A correlation in the repulsive lattice gas on the medial bow-tie lattice with two types of bond

The infinite medial bow-tie lattice has sites A to E in each cell (x,y). With a bare letter meaning cell 0, the bonds of type 1 are the translates of A–B, A–C, A–D(0,−1), A–E(0,−1), B–C, B–D, C–E and D–E; those of type 2 are the translates of B–C(−1,0) and D–E(−1,0). Each site holds n = 0 or 1 particles. The Boltzmann weight has a factor (1/5)^(nᵢnⱼ) for each bond of type 1 and (1/3)^(nᵢnⱼ) for each bond of type 2. Bound ⟨nᵢnⱼ⟩ on sites B and C, averaged over the lattice's symmetries, in any periodic Gibbs state.

Bounds are rounded outwards (lower ones down, upper ones up), and the gaps between them come from the printed numbers.

Averaging over lattice symmetries keeps a state Gibbs. In a Gibbs state any finite set of free sites has Boltzmann probabilities given its boundary (the Dobrushin–Lanford–Ruelle equations), but the boundary's distribution is unknown. So any quantity's average lies between its least and greatest conditional mean, and terms that average to zero by symmetry may be added to it first. The tables give these conditional means, with one boundary state for each distinct row of means, and in each ⟨X⟩ is the wanted average.

Let site 0 = B be free, with the boundary 1 = A, 2 = C, 3 = D, 4 = C(−1,0). Take X = n₀n₂, Y = n₀, V = n₂ and W = (n₂ + n₃ + n₄)/3. By symmetry ⟨Y⟩ = ⟨V⟩ and ⟨Y⟩ = ⟨W⟩.
boundary | odds 0:1 | X | Y | V | W | X + (5/32)(Y − V) − (3/49)(Y − W)
0000 | 1:1 | 0 | 1/2 | 0 | 0 | 149/3136
0001 | 3:1 | 0 | 1/4 | 0 | 1/3 | 0.044
0010 | 5:1 | 0 | 1/6 | 0 | 1/3 | 0.036
0011 | 15:1 | 0 | 1/16 | 0 | 2/3 | 0.047
0100 | 5:1 | 1/6 | 1/6 | 1 | 1/3 | 0.047
0101 | 15:1 | 1/16 | 1/16 | 1 | 2/3 | −0.047
0110 | 25:1 | 1/26 | 1/26 | 1 | 2/3 | −0.073
0111 | 75:1 | 1/76 | 1/76 | 1 | 1 | −0.081
1000 | 5:1 | 0 | 1/6 | 0 | 0 | 0.016
1001 | 15:1 | 0 | 1/16 | 0 | 1/3 | 0.026
1010 | 25:1 | 0 | 1/26 | 0 | 1/3 | 0.024
1011 | 75:1 | 0 | 1/76 | 0 | 2/3 | 0.042
1100 | 25:1 | 1/26 | 1/26 | 1 | 1/3 | −0.094
1101 | 75:1 | 1/76 | 1/76 | 1 | 2/3 | −0.101
1110 | 125:1 | 1/126 | 1/126 | 1 | 2/3 | −0.107
1111 | 375:1 | 1/376 | 1/376 | 1 | 1 | −0.092
X is least at 0000, 0001 and six other rows, so ⟨X⟩ ≥ 0. X + (5/32)(Y − V) − (3/49)(Y − W) is greatest at 0000, so ⟨X⟩ ≤ 149/3136.

Let sites 0 = B and 1 = C be free, with the boundary 2 = A, 3 = D, 4 = C(−1,0), 5 = E, 6 = B(1,0). Take X = n₀n₁, Y = (n₀ + n₁)/2, V = (n₃ + n₄ + n₅ + n₆)/4 and W = n₃n₅. By symmetry ⟨Y⟩ = ⟨V⟩ and ⟨X⟩ = ⟨W⟩.
boundary | odds 00:01:10:11 | X | Y | V | W | X − (1/68)(Y − V) + (1/266)(X − W) | X − (3/52)(Y − V) + (1/61)(X − W)
00000 | 5:5:5:1 | 1/16 | 3/8 | 0 | 0 | 0.057 | 0.0419
00001 | 15:5:15:1 | 1/36 | 11/36 | 1/4 | 0 | 0.027 | 0.025
00010 | 25:5:25:1 | 1/56 | 2/7 | 1/4 | 0 | 0.017 | 0.016
00011 | 75:5:75:1 | 1/156 | 41/156 | 1/2 | 0 | 0.010 | 0.020
00101 | 45:15:15:1 | 1/76 | 4/19 | 1/2 | 0 | 0.017 | 0.030
00110 | 75:15:25:1 | 1/116 | 21/116 | 1/2 | 0 | 0.013 | 0.027
00111 | 225:15:75:1 | 1/316 | 23/158 | 3/4 | 0 | 0.012 | 0.038
01010 | 125:25:25:1 | 1/176 | 13/88 | 1/2 | 1 | 0.007 | 0.010
01011 | 375:25:75:1 | 1/476 | 3/28 | 3/4 | 1 | 0.008 | 0.023
01111 | 1125:75:75:1 | 1/1276 | 19/319 | 1 | 1 | 0.011 | 0.039
10000 | 125:25:25:1 | 1/176 | 13/88 | 0 | 0 | 0.004 | −0.003
10001 | 375:25:75:1 | 1/476 | 3/28 | 1/4 | 0 | 0.004 | 0.010
10010 | 625:25:125:1 | 1/776 | 19/194 | 1/4 | 0 | 0.004 | 0.010
10011 | 1875:25:375:1 | 1/2276 | 0.088 | 1/2 | 0 | 0.006 | 0.024
10101 | 1125:75:75:1 | 1/1276 | 19/319 | 1/2 | 0 | 0.007 | 0.026
10110 | 1875:75:125:1 | 1/2076 | 0.049 | 1/2 | 0 | 0.007 | 0.027
10111 | 5625:75:375:1 | 1/6076 | 0.037 | 3/4 | 0 | 0.011 | 0.041
11010 | 3125:125:125:1 | 1/3376 | 63/1688 | 1/2 | 1 | 0.0033 | 0.011
11011 | 9375:125:375:1 | 1/9876 | 0.025 | 3/4 | 1 | 0.007 | 0.026
11111 | 28125:375:375:1 | 1/28876 | 94/7219 | 1 | 1 | 0.011 | 0.041
X − (1/68)(Y − V) + (1/266)(X − W) is least at 11010, so ⟨X⟩ ≥ 0.0033. X − (3/52)(Y − V) + (1/61)(X − W) is greatest at 00000, so ⟨X⟩ ≤ 0.0419.

Using every such identity gives a linear program for the boundary states' probabilities. Each row below adds one set of free sites, which replaces any that it contains. Gaps are relative to |⟨nᵢnⱼ⟩|, which is 0.0246 at the last row's midpoint.
region added | unknowns | ⟨nᵢnⱼ⟩ ≥ | ⟨nᵢnⱼ⟩ ≤ | gap | time
each single site | 23 | 0.003 | 0.044 | 167% | 0.03 s
B, C | 27 | 0.018 | 0.036 | 73% | 0.02 s
A, B | 52 | 0.018 | 0.032 | 57% | 0.04 s
C(−1,0), B | 88 | 0.019 | 0.032 | 53% | 0.07 s
A, B, C | 72 | 0.020 | 0.032 | 49% | 0.04 s
B, C, D | 136 | 0.0212 | 0.0288 | 31% | 0.09 s
B, C, D, E | 96 | 0.0212 | 0.0288 | 31% | 0.06 s
B(0,−1), C(0,−1), D(0,−1), E(0,−1), A | 108 | 0.0223 | 0.0285 | 25% | 0.06 s
B, C, D, E, B(1,0), C(1,0) | 328 | 0.0232 | 0.0259 | 11% | 0.6 s
B, C, D, E, B(1,0), C(1,0), D(1,0) | 328 | 0.0232 | 0.0259 | 11% | 1 s

In row 8, the range is [0.0039, 0.0578] from one region and its own symmetries alone, [0.0207, 0.0294] with identities between single sites and [0.0222, 0.0285] with those between pairs. With the weight (1/5)^(nᵢnⱼ) changed to w^(nᵢnⱼ), row 8 gives [0.0072, 0.0096] at w = 1/15, [0.0137, 0.0179] at w = 1/8, [0.0382, 0.0465] at w = 1/3 and [0.0606, 0.0695] at w = 1/2.